Bound states of a network with nine attractive vertices and three leads

The wires are BC, BD, BF, EH, GJ, HI of length 1; AB, AD, CE, CF, CJ, EG of length 2. Half-infinite leads start at H, I and J. A continuous ψ has the energy ∫ψ′² + Σαψ(vertex)², with α = −2 at A, C, I and J; α = −1 at D, E, F, G and H; α = 0 at B. Count the levels λ = −κ² below the continuum, and bound them.

Bounds on λ and κ are rounded outwards (lower ones down, upper ones up), and for the supersolution κ coth κℓ is rounded down and κ/sinh κℓ up. Percentages and factors come from the printed bounds, and are rounded up.

For given vertex values, named after the vertices, the least energy is approached with ψ linear on the wires and nearly constant on the leads:

−A² + 7B²/2 + C²/2 + D²/2 + E² + F²/2 + G²/2 + H² − I² − J²/2 − AB − AD − 2BC − 2BD − 2BF − CE − CF − CJ − EG − 2EH − 2GJ − 2HI
= −(I + H)² + 2(H − E/2)² − (A + B/2 + D/2)² + (3/4)(D − B)² + 3(B − C/3 − F/3)² + (1/6)(F − 5C)² − 4(C + E/8 + J/8)² + (9/16)(E − 8G/9 + J/9)² + (1/18)(G − 17J)² − (33/2)J².

With four negative squares, there are exactly four negative levels.

Cutting every wire at its midpoint lowers all levels, and forcing ψ = 0 at a vertex's neighbours raises the lowest. Either way, each attractive vertex is left at the centre of a star, whose κ solves one equation.

vertex | cut star | pinned star
A | κ[2 tanh(κ)] = 2, κ ≤ 1.2 | κ[2 coth(2κ)] = 2, κ ≥ 0.957
C | κ[tanh(κ/2) + 3 tanh(κ)] = 2, κ ≤ 0.826 | unbound: Σ1/ℓ = 5/2 ≥ 2
D, F, G | κ[tanh(κ/2) + tanh(κ)] = 1, κ ≤ 0.888 | unbound: Σ1/ℓ = 3/2 ≥ 1
E | κ[tanh(κ/2) + 2 tanh(κ)] = 1, κ ≤ 0.67 | unbound: Σ1/ℓ = 2 ≥ 1
H | κ[1 + 2 tanh(κ/2)] = 1, κ ≤ 0.624 | unbound: Σ1/ℓ = 2 ≥ 1
I | κ[1 + tanh(κ/2)] = 2, κ ≤ 1.279 | κ[1 + coth(κ)] = 2, κ ≥ 0.796
J | κ[1 + tanh(κ/2) + tanh(κ)] = 2, κ ≤ 0.926 | κ[1 + coth(κ) + coth(2κ)] = 2, κ ≥ 0.368

So −1.64 ≤ λ₁ ≤ −0.915.

For given vertex values, the least energy plus κ²∫ψ² is a quadratic form. Its matrix Q has the diagonal α + κ×(leads) + Σκ coth κℓ and the off-diagonals −κ/sinh κℓ. At κ = 1.02, (κ coth κℓ, κ/sinh κℓ) is (1.324, 0.846) for ℓ = 1; (1.055, 0.270) for ℓ = 2. Rounded down and applied to (101, 13, 7, 28, 4, 10, 4, 7, 18, 4), Q gives

A: 0.110×101 − 0.270×(13 + 28) = 0.04
B: 5.027×13 − 0.270×101 − 0.846×(7 + 28 + 10) = 0.011
C: 2.489×7 − 0.846×13 − 0.270×(4 + 10 + 4) = 1.565
D: 1.379×28 − 0.270×101 − 0.846×13 = 0.344
E: 2.434×4 − 0.270×(7 + 4) − 0.846×7 = 0.844
F: 1.379×10 − 0.846×13 − 0.270×7 = 0.902
G: 1.379×4 − 0.270×4 − 0.846×4 = 1.052
H: 2.668×7 − 0.846×(4 + 18) = 0.064
I: 0.344×18 − 0.846×7 = 0.27
J: 1.399×4 − 0.270×7 − 0.846×4 = 0.322

Such a positive vector with no negative row (a supersolution) makes Q positive semidefinite, so λ₁ ≥ −1.0404. In general Q has one negative pivot for each level below −κ². Take the pivots from A to J.

At κ = 1.019 they are 0.108, 4.35, 2.32, 0.138, 2.39, 0.235, 1.35, 2.35, 0.039, 0.683, and at 1.018 the negative one is F's −0.0090, so −1.0384 ≤ λ₁ ≤ −1.0363.
At κ = 1.001 they are 0.076, 3.99, 2.25, −0.563, 2.36, 1.48, 1.32, 2.31, 0.0019, 0.376, and at 1 the negative ones are D's −0.62 and I's −0.00022, so −1.0021 ≤ λ₂ ≤ −1.0000.
At κ = 0.81 they are −0.248, 4.95, 1.67, 1.49, 1.90, 0.763, 1.03, 1.78, −0.435, 0.0022, and at 0.809 the negative ones are A's −0.25, I's −0.44 and J's −0.0024, so −0.6561 ≤ λ₃ ≤ −0.6544.
At κ = 0.498 they are −0.689, 4.16, 0.826, 0.852, 1.16, −0.201, 0.668, 1.28, −1.14, 0.012, and at 0.497 the negative ones are A's −0.69, F's −0.21, I's −1.1 and J's −0.014, so −0.24801 ≤ λ₄ ≤ −0.24700.

Against those upper bounds, κ² of the deepest cut stars overstates the binding energies by at most 58%, 44%, 32% and a factor of 3.2, and the supersolution, with κ set just above the numerical ground state's, overstates the first by at most 0.40%.

With R the inverse of the zero-energy form's matrix, changing one α by −1/Rᵥᵥ makes that form singular, and a level passes through zero.

vertex | α | Rᵥᵥ | the count becomes
A | −2 | −7/11 | 3 for α ≥ −3/7 ≈ −0.429
B | 0 | 1/33 | 5 for α < −33
C | −2 | −8/33 | 3 for α ≥ 17/8 ≈ 2.13
D | −1 | 15/11 | 5 for α < −26/15 ≈ −1.73
E | −1 | 26/11 | 5 for α < −37/26 ≈ −1.42
F | −1 | −2/33 | 3 for α ≥ 31/2
G | −1 | 16/33 | 5 for α < −49/16 ≈ −3.06
H | −1 | 12/11 | 5 for α < −23/12 ≈ −1.92
I | −2 | 1/11 | 5 for α < −13
J | −2 | −2/33 | 3 for α ≥ 29/2